Density-matrix bounds for HMgAsH₂ as the orbital space grows

The model geometry is Cs, with these bond lengths in Å: Mg–As 2.56; Mg–H1 1.72; As–H2, As–H3 1.52. Angles: As–Mg–H1 180°, H2–As–Mg 88°, H2–As–H3 92°. H(M) is the Coulomb Hamiltonian of 10 electrons in the 5 highest filled orbitals of restricted Hartree–Fock/cc-pVDZ and the first M − 5 of their MP2 natural virtual orbitals, with 19 inner orbitals (14 a′, 5 a″) kept full. This finite model is defined by its integrals in double precision, and its lower bounds say nothing about the continuum.

Orbitals (Cs labels; main atomic weights; outer means beyond the valence shells):
1 (a′): σ(Mg–As, As–H); As 4s 65%, H2/H3 1s 29%
2 (a″): σ(As–H); H2/H3 1s 55%, As 4p 44%
3 (a′): σ(Mg–H1); H1 1s 43%, Mg 3s 30%
4 (a′): σ(Mg–As, Mg–H, As–H); As 4p 47%, H1 1s 19%, H2/H3 1s 14%
5 (a′): σ(Mg–As); As 4p 77%, H1 1s 10%
6 (a′): σ*(Mg–As, Mg–H, As–H); As 4p 29%, Mg 3s 24%, H2/H3 1s 19%, non-valence 14%
7 (a″): σ*(As–H); As 4p 54%, H2/H3 1s 42%
8 (a′): σ*(Mg–As, Mg–H, As–H); Mg 3s 23%, H2/H3 1s 18%, As 4p 18%, non-valence 19%
9 (a′): partly outer
10 (a″): outer As d

E(M) is its lowest singlet eigenvalue, in millihartree (mEh) from the Hartree–Fock determinant Φ, at −2435.5161 hartree. How tight are the lower bounds at M = 7, 8, 9 and 10, and does a bound for one space hold in the next?

Energy bounds are rounded outwards (lower ones down, upper ones up), and the tabulated MP2, CCSD and CCSD(T) energies towards E. The gaps and percentages that follow come from the printed numbers.

⟨H⟩ is linear in the one- and two-electron density matrices (the moments), so its minimum under conditions that every state obeys is a lower bound, here certified in interval arithmetic. The minimizing moments are called the optimum. With annihilators a, occupations n = a†a and their total N, ⟨B†B⟩ ≥ 0 for any linear combination B of monomials aa (D), a†a† (Q) or a†a (G). For aaa (T1) or a†aa (T2), the three-electron terms cancel in ⟨B†B + BB†⟩ ≥ 0. The moments are spin-invariant, and obey the sum rules ⟨X(N − 10)⟩ = ⟨XS_z⟩ = 0 for X = 1 or a†a.

The MP2 occupations of orbitals 6 to 10 are 0.025, 0.024, 0.016, 0.014, 0.013. Full CI gives the trial states Ψ, which are numerically exact.
M | determinants | totally symmetric singlet functions | distinct moments | E ≤
7 | C(7,5)² = 441 | 106 | 365 | −25.3053
8 | C(8,5)² = 3,136 | 616 | 616 | −39.2718
9 | C(9,5)² = 15,876 | 2,744 | 990 | −52.499
10 | C(10,5)² = 63,504 | 9,800 | 1,391 | −67.66

Lower bounds, each with its gap over the correlation energy −E(M) and its seconds (– was not run):
M | DQ | DQG | DQG+T1 | DQG+T1+T2
7 | −43.16 (71%, 0.1) | −26.494 (4.7%, 0.1) | −25.868 (2.2%, 0.3) | −25.3128 (0.030%, 1.7)
8 | −115.3 (194%, 0.2) | −44.63 (14%, 0.3) | −41.77 (6.4%, 0.6) | −39.3444 (0.18%, 6.2)
9 | −207.6 (295%, 0.6) | −66.03 (26%, 0.9) | −57.93 (10%, 1.8) | −52.714 (0.41%, 15)
10 | −362 (435%, 0.9) | −89.4 (32%, 1.5) | −75.69 (12%, 4.0) | –

At M = 7 (moments are uncertified), the DQG optimum violates T2, for example on orbitals 2 [σ(As–H)], 3 [σ(Mg–H1)], 4 [σ(Mg–As, Mg–H, As–H)], 6 [σ*(Mg–As, Mg–H, As–H)] and 7 [σ*(As–H)]. Take B₁ = a†₆↓a₇↑a₃↑, B₂ = a†₆↓a₇↑a₄↑ and B₃ = a†₆↓a₆↑a₂↑ (braces are anticommutators).
rounded mean of | Ψ | DQG
{B₁†, B₁} = n₃↑(1−n₆↓)n₇↑ + (1−n₃↑)n₆↓(1−n₇↑) = n₆↓ − n₃↑n₆↓ + n₃↑n₇↑ − n₆↓n₇↑ | 0.01060 | 0.00972
{B₂†, B₂} = n₄↑(1−n₆↓)n₇↑ + (1−n₄↑)n₆↓(1−n₇↑) | 0.00768 | 0.00773
{B₃†, B₃} = n₂↑n₆↑(1−n₆↓) + (1−n₂↑)(1−n₆↑)n₆↓ | 0.00292 | 0.00139
{B₁†, B₂} = [(1−n₆↓)n₇↑ − n₆↓(1−n₇↑)]a†₃↑a₄↑ = −(n₆↓ − n₇↑)a†₃↑a₄↑ | −0.00170 | −0.00067
{B₁†, B₃} = [(1−n₆↓) + n₆↓]a†₃↑a†₇↑a₆↑a₂↑ = a†₃↑a†₇↑a₆↑a₂↑ | −0.00210 | −0.00239
{B₂†, B₃} = [(1−n₆↓) + n₆↓]a†₄↑a†₇↑a₆↑a₂↑ = a†₄↑a†₇↑a₆↑a₂↑ | −0.00322 | −0.00311
For B = B₁ + B₂ + 3B₃, the last column gives ⟨B†B + BB†⟩ = 0.00972 + 0.00773 + 9×0.00139 − 2×0.00067 − 6×0.00239 − 6×0.00311 = −0.00438, against 0.00924 in Ψ. Alone, this 3×3 block gives E ≥ −26.472, closing 1.9% of the gap.

At M = 8, the DQG optimum violates T1, for example on orbitals 5 [σ(Mg–As)] and 6, 8 [σ*(Mg–As, Mg–H, As–H)]. For B = a₈↑a₆↑a₅↑, {B†, B} = n₅↑n₆↑n₈↑ + (1−n₅↑)(1−n₆↑)(1−n₈↑) = 1 − n₅↑ − n₆↑ − n₈↑ + n₅↑n₆↑ + n₅↑n₈↑ + n₆↑n₈↑ has the mean 0.0006 in Ψ, but −0.0004 in that optimum. Alone, this inequality gains next to nothing.

At M = 8, the DQG optimum violates T2, for example on orbitals 5 [σ(Mg–As)], 7 [σ*(As–H)] and 8 [σ*(Mg–As, Mg–H, As–H)]. Take B₁ = a†₇↓a₈↑a₇↑ and B₂ = a†₅↓a₈↑a₅↑.
rounded mean of | Ψ | DQG
{B₁†, B₁} = n₇↑(1−n₇↓)n₈↑ + (1−n₇↑)n₇↓(1−n₈↑) = n₇↓ − n₇↑n₇↓ + n₇↑n₈↑ − n₇↓n₈↑ | 0.0033 | 0.0022
{B₂†, B₂} = n₅↑(1−n₅↓)n₈↑ + (1−n₅↑)n₅↓(1−n₈↑) | 0.0012 | 0.0001
{B₁†, B₂} = [n₈↑ + (1−n₈↑)]a†₅↓a†₇↑a₇↓a₅↑ = a†₅↓a†₇↑a₇↓a₅↑ | 0.0002 | 0.0014
In the last column the cross term's size exceeds the Cauchy–Schwarz limit √(0.0022×0.0001) = 0.0005. For B = B₁ − 2B₂, ⟨B†B + BB†⟩ = 0.0022 + 4×0.0001 − 4×0.0014 = −0.0030, against 0.0073 in Ψ. Alone, this 2×2 block gains next to nothing.

At M = 9, the DQG optimum violates T1, for example on orbitals 3 [σ(Mg–H1)], 4 [σ(Mg–As, Mg–H, As–H)] and 9 [partly outer]. For B = a₉↑a₄↑a₃↑, {B†, B} = n₃↑n₄↑n₉↑ + (1−n₃↑)(1−n₄↑)(1−n₉↑) = 1 − n₃↑ − n₄↑ − n₉↑ + n₃↑n₄↑ + n₃↑n₉↑ + n₄↑n₉↑ has the mean 0.0036 in Ψ, but −0.0009 in that optimum. Alone, this inequality gains next to nothing.

The best bounds enclose the fall in E at each step. The last two columns name the first trial state that lies below the smaller space's lower bound.
step | at least | at most | undercuts DQG | undercuts DQ
7 → 8 | −25.3128 − (−39.2718) = 13.959 | −25.3053 − (−39.3444) = 14.0391 | M = 8 | M = 9
8 → 9 | −39.3444 − (−52.499) = 13.1546 | −39.2718 − (−52.714) = 13.4422 | M = 9 | none here
9 → 10 | −52.714 − (−67.66) = 14.946 | −52.499 − (−75.69) = 23.191 | M = 10 | none here
So a bound does not carry over: the best one for M = 7, 8 or 9 is provably false in the next space.

Floating-point approximations, and the side of E(M) on which the bounds put them:
M | MP2 | CCSD | CCSD(T)
7 | −17.5 above | −25.251 above | −25.2883 above
8 | −28.1 above | −39.083 above | −39.215 above
9 | −39.2 above | −51.99 above | −52.346 above
10 | −52.8 above | −66.78 above | −67.42 above
With all 36 virtual orbitals, MP2 gives −151.7.